Driven two-photon Jaynes–Cummings model with a Stark term: seventh level of a sector

A doublet (σz = ±1, σ₊ = σ₋† = |↑⟩⟨↓|) couples to an untruncated oscillator a. In units of a's quantum,
H = a†a + 2.5σz − 0.5σz a†a + 0.4(a²σ₊ + a†²σ₋) + 0.5(σ₊ + σ₋).
Enclose the seventh-lowest eigenvalue E among the states that H connects to |0,↓⟩ (no quanta).

Bounds are rounded outwards (lower ones down, upper ones up). Gaps come from the printed numbers.

a²σ₊ annihilates |0,↓⟩, and σ₊ and a†²σ₋ alternately generate |0,↓⟩, |0,↑⟩, |2,↓⟩, |2,↑⟩, |4,↓⟩, …. In this chain d(n) = ⟨n|H|n⟩ and β(n) = ⟨n−1|H|n⟩², counting sites from 0.
|2j,↓⟩: d(2j) = 2j − 2.5 + 0.5(2j) = 3j − 2.5, β(2j) = 0.16(2j)(2j−1).
|2j,↑⟩: d(2j+1) = 2j + 2.5 − 0.5(2j) = j + 2.5, β(2j+1) = 0.25.
Thus d = −2.5, 2.5, 0.5, 3.5, 3.5, 4.5, 6.5, 5.5, … and β = 0, 0.25, 0.32, 0.25, 1.92, 0.25, 4.8, 0.25, ….

For any weight q > 0, a link can lower the energy by at most qψ(n)² + (β/q)ψ(n−1)², by a completed square. So H ≥ diag R, with R(n) = d(n) − q(n) − β(n+1)/q(n+1) and q(0) = 0. For the tail, q(2j) = 0.8(2j) and q(2j+1) = 0.625 give
R(2j) = 3j − 2.5 − 0.8(2j) − 0.4 = 1.4j − 2.9,
R(2j+1) = j + 2.5 − 0.625 − 0.2(2j+1) = 0.6j + 1.675.
Beyond site 14, R(n) ≥ R(15) = 5.875 ≥ x = 4.641, so there the pivots of H − x, eliminated inwards by p(n) = d(n) − x − β(n+1)/p(n+1), are at least q(n). From q(15) = 0.625, rounding down:
p(14): 13.859 − 0.25/0.625 → 13.459
p(13): 3.859 − 29.12/13.459 → 1.695
p(12): 10.859 − 0.25/1.695 → 10.711
p(11): 2.859 − 21.12/10.711 → 0.887
p(10): 7.859 − 0.25/0.887 → 7.577
p(9): 1.859 − 14.4/7.577 → −0.042
p(8): 4.859 + 0.25/0.042 → 10.811
p(7): 0.859 − 8.96/10.811 → 0.03
p(6): 1.859 − 0.25/0.03 → −6.475
p(5): −0.141 + 4.8/6.475 → 0.6
p(4): −1.141 − 0.25/0.6 → −1.558
p(3): −1.141 + 1.92/1.558 → 0.091
p(2): −4.141 − 0.25/0.091 → −6.889
p(1): −2.141 + 0.32/6.889 → −2.095
p(0): −7.141 + 0.25/2.095 → −7.022
With six negative pivots, Sylvester's law of inertia allows at most six levels below x, so E ≥ 4.641.

Cutting the chain after site 14 can only raise each level (Ritz). At x = 4.643, rounding up:
p(14): 13.857 → 13.857
p(13): 3.857 − 29.12/13.857 → 1.756
p(12): 10.857 − 0.25/1.756 → 10.715
p(11): 2.857 − 21.12/10.715 → 0.886
p(10): 7.857 − 0.25/0.886 → 7.575
p(9): 1.857 − 14.4/7.575 → −0.043
p(8): 4.857 + 0.25/0.043 → 10.671
p(7): 0.857 − 8.96/10.671 → 0.018
p(6): 1.857 − 0.25/0.018 → −12.031
p(5): −0.143 + 4.8/12.031 → 0.256
p(4): −1.143 − 0.25/0.256 → −2.119
p(3): −1.143 + 1.92/2.119 → −0.236
p(2): −4.143 + 0.25/0.236 → −3.083
p(1): −2.143 + 0.32/3.083 → −2.039
p(0): −7.143 + 0.25/2.039 → −7.02
Seven are negative, so E < 4.643.

Likewise, with more digits and enough sites to converge, for levels 1 to 8:
level | uncoupled | lower | upper
1 | −2.5 | −2.5506 | −2.5505
2 | 0.5 | 0.2670 | 0.2671
3 | 2.5 | 2.0677 | 2.0678
4 | 3.5 | 2.6966 | 2.6967
5 | 3.5 | 3.0723 | 3.0724
6 | 4.5 | 3.8728 | 3.8729
7 | 5.5 | 4.6418 | 4.6419
8 | 6.5 | 4.9537 | 4.9538
Levels 7 and 8 stay at least 0.311 apart.

Levels 6 to 8 have the mean spacing D ≈ 0.540. Each row is a separate certificate, whose pivots keep more digits than the worked ones.
last site kept | lower (pivots) | upper (chain cut there) | gap/D | time
6 | 2.70 (tail) | 7.93 | 9.7 | 3 ms
7 | 2.70 (tail) | 5.47 | 5.1 | 4 ms
9 | 4.10 (tail) | 4.96 | 1.6 | 3 ms
12 | 4.6391 | 4.6433 | 0.0078 | 3 ms
14 | 4.641856 | 4.641910 | 1.0e-4 | 4 ms
17 | 4.641897107 | 4.641897147 | 7.4e-8 | 4 ms
(tail): set by the least R further out.

The uncertified eigenvector's largest weights are 68.7% on |8,↑⟩, 17.2% on |10,↓⟩ and 6.4% on |6,↑⟩, with ⟨a†a⟩ ≈ 8.34 and ⟨σz⟩ ≈ 0.622.